The order of the low levels of LiHe₂H⁶⁺ (60° rhombus, R = 1.25 bohr)

Two electrons move in the continuum around fixed nuclei: He(1), Li, He(2) and H go round a rhombus of side R, whose angle at He(1) is 60°, where R = 1.25. In atomic units Ĥ = h₁ + h₂ + 1/r₁₂, with h = −∇²/2 − 2/r_He(1) − 3/r_Li − 2/r_He(2) − 1/r_H. Energies omit the nuclear repulsion, 2·2/1.25 + 3/1.25 + 2·6/1.25 + 4/2.165 ≈ 17.048. The point group is C2v, with He(1) at (0, 1.08, −0.16), Li at (0, 0, 0.47), He(2) at (0, −1.08, −0.16) and H at (0, 0, −0.78). Levels are numbered 1¹A₁, 2¹A₁, … in each sector. How much of their order can be proved?

Bounds are rounded outwards (lower ones down, upper ones up). Gaps come from the printed numbers.

The states of h below −1.6 are counted by the eigenvalues above 1 of its Birman–Schwinger kernel. Expanding that in 2024 Sturmians, with a bound on the rest, shows that eigenvalue number 29 is at most 0.963, so there are only 28: 12×a₁ + 7×b₂ + 6×b₁ + 3×a₂. Gaussian orbitals |i⟩ approximate those, and 2×b₁ + 2×b₂ + 3×a₁ + a₂ more allow for correlation. Bounds on their residuals prove h ≥ Σ eᵢ|i⟩⟨i| − 1.6(1 − P), where P projects on all 36. These are the main ones used below, with their radius about the centre of charge, their mean inverse distance from each kind of centre (which shows where they sit) and their e:

orbital | √⟨r²⟩ | ⟨1/r_He(1)⟩ | ⟨1/r_Li⟩ | ⟨1/r_H⟩ | e
1a₁ | 0.704 | 0.86 | 2.85 | 0.88 | −8.626
1b₂ | 1.17 | 1.37 | 0.91 | 0.82 | −6.026
2a₁ | 1.11 | 1.14 | 1.28 | 1.13 | −5.883
3a₁ | 1.31 | 1.01 | 0.84 | 1.22 | −4.483
1b₁ | 1.2 | 0.72 | 0.99 | 0.78 | −4.406
4a₁ | 1.7 | 0.63 | 0.87 | 0.70 | −3.533
2b₂ | 1.6 | 0.76 | 0.85 | 0.67 | −3.417
1a₂ | 1.7 | 0.69 | 0.66 | 0.62 | −3.112
5a₁ | 1.7 | 0.62 | 0.82 | 0.74 | −3.026

Without repulsion a configuration has its bare energy, the sum of its e. A state with an electron outside P is only known to lie above −8.626 − 1.6 = −10.226, a ceiling on every bound from these orbitals. Bazley's projection restores part of the repulsion: by Cauchy–Schwarz, 1/r₁₂ is at least the operator that is (Q r₁₂ Q)⁻¹ on a set Q of configurations and 0 elsewhere, so that replacement lowers every level. Here Q holds all 1296 products, and the true Ĥ in the same space gives upper bounds (44 s). Each gap is relative to the level's distance below the one-electron ion at −8.624.

level | leading configuration (uncertified) | its bare energy | lower | upper | gap
1¹A₁ | (1a₁)² 95% | −8.626 − 8.626 = −17.252 | −15.756 | −15.633 | 1.8%
1³B₂ | 1a₁ 1b₂ over 99% | −8.626 − 6.026 = −14.652 | −13.874 | −13.851 | 0.44%
1¹B₂ | 1a₁ 1b₂ 98% | −8.626 − 6.026 = −14.652 | −13.737 | −13.681 | 1.1%
1³A₁ | 1a₁ 2a₁ over 99% | −8.626 − 5.883 = −14.509 | −13.712 | −13.688 | 0.47%
2¹A₁ | 1a₁ 2a₁ 93% | −8.626 − 5.883 = −14.509 | −13.428 | −13.312 | 2.5%
2³A₁ | 1a₁ 3a₁ 99% | −8.626 − 4.483 = −13.109 | −12.364 | −12.338 | 0.70%
3¹A₁ | 1a₁ 3a₁ 96% | −8.626 − 4.483 = −13.109 | −12.309 | −12.266 | 1.2%
1³B₁ | 1a₁ 1b₁ 98% | −8.626 − 4.406 = −13.032 | −12.226 | −12.205 | 0.59%
1¹B₁ | 1a₁ 1b₁ 96% | −8.626 − 4.406 = −13.032 | −12.115 | −12.068 | 1.4%
3³A₁ | 1a₁ 4a₁ 97% | −8.626 − 3.533 = −12.159 | −11.488 | −11.466 | 0.77%
4¹A₁ | 1a₁ 4a₁ 85% | −8.626 − 3.533 = −12.159 | −11.433 | −11.390 | 1.6%
2³B₂ | 1a₁ 2b₂ 84% | −8.626 − 3.417 = −12.043 | −11.351 | −11.323 | 1.0%
2¹B₂ | 1a₁ 2b₂ 90% | −8.626 − 3.417 = −12.043 | −11.314 | −11.267 | 1.8%
5¹A₁ | (1b₂)² 60% | −6.026 − 6.026 = −12.052 | −11.300 | −11.255 | 1.7%
3³B₂ | 1b₂ 2a₁ 85% | −6.026 − 5.883 = −11.909 | −11.291 | −11.271 | 0.76%
1³A₂ | 1a₁ 1a₂ 98% | −8.626 − 3.112 = −11.738 | −11.126 | −11.105 | 0.85%
1¹A₂ | 1a₁ 1a₂ 97% | −8.626 − 3.112 = −11.738 | −11.120 | −11.095 | 1.0%
4³A₁ | 1a₁ 5a₁ 92% | −8.626 − 3.026 = −11.652 | −11.041 | −11.016 | 1.0%

The same calculation puts every other level at −10.993 or above, so exactly 9·1 + 9·3 = 36 states lie lower, counting each level's spin and spatial degeneracy. The proved order is 1¹A₁ < 1³B₂ < {1¹B₂, 1³A₁} < 2¹A₁ < 2³A₁ < 3¹A₁ < 1³B₁ < 1¹B₁ < 3³A₁ < 4¹A₁ < 2³B₂ < {2¹B₂, 5¹A₁, 3³B₂} < {1³A₂, 1¹A₂} < 4³A₁, with overlapping enclosures in braces.

Separate Temple–Lehmann bounds with correlated Gaussians narrow 1¹A₁ to [−15.6436059, −15.6435537], 1³B₂ to [−13.8535873, −13.8535083] and 1³A₁ to [−13.690727, −13.690516].

Where one configuration makes up at least half of both a triplet and a singlet of the same symmetry, the best of these enclosures test Hund's rule. The means are those of the pure configuration in each spin:

configuration | levels | ⟨r₁₂⟩ | ⟨1/r₁₂⟩ | singlet − triplet | lower level
1a₁ 1b₂ | 1³B₂, 1¹B₂ | 1.39, 1.21 | 0.815, 1.02 | [0.1165083, 0.1725873] | triplet
1a₁ 2a₁ | 1³A₁, 2¹A₁ | 1.36, 1.18 | 0.835, 1.22 | [0.262516, 0.378727] | triplet
1a₁ 3a₁ | 2³A₁, 3¹A₁ | 1.45, 1.39 | 0.786, 0.902 | [0.029, 0.098] | triplet
1a₁ 1b₁ | 1³B₁, 1¹B₁ | 1.36, 1.23 | 0.858, 1.05 | [0.090, 0.158] | triplet
1a₁ 4a₁ | 3³A₁, 4¹A₁ | 1.63, 1.59 | 0.723, 0.843 | [0.033, 0.098] | triplet
1a₁ 2b₂ | 2³B₂, 2¹B₂ | 1.57, 1.53 | 0.759, 0.866 | [0.009, 0.084] | triplet
1a₁ 1a₂ | 1³A₂, 1¹A₂ | 1.75, 1.74 | 0.655, 0.679 | [−0.015, 0.031] | undecided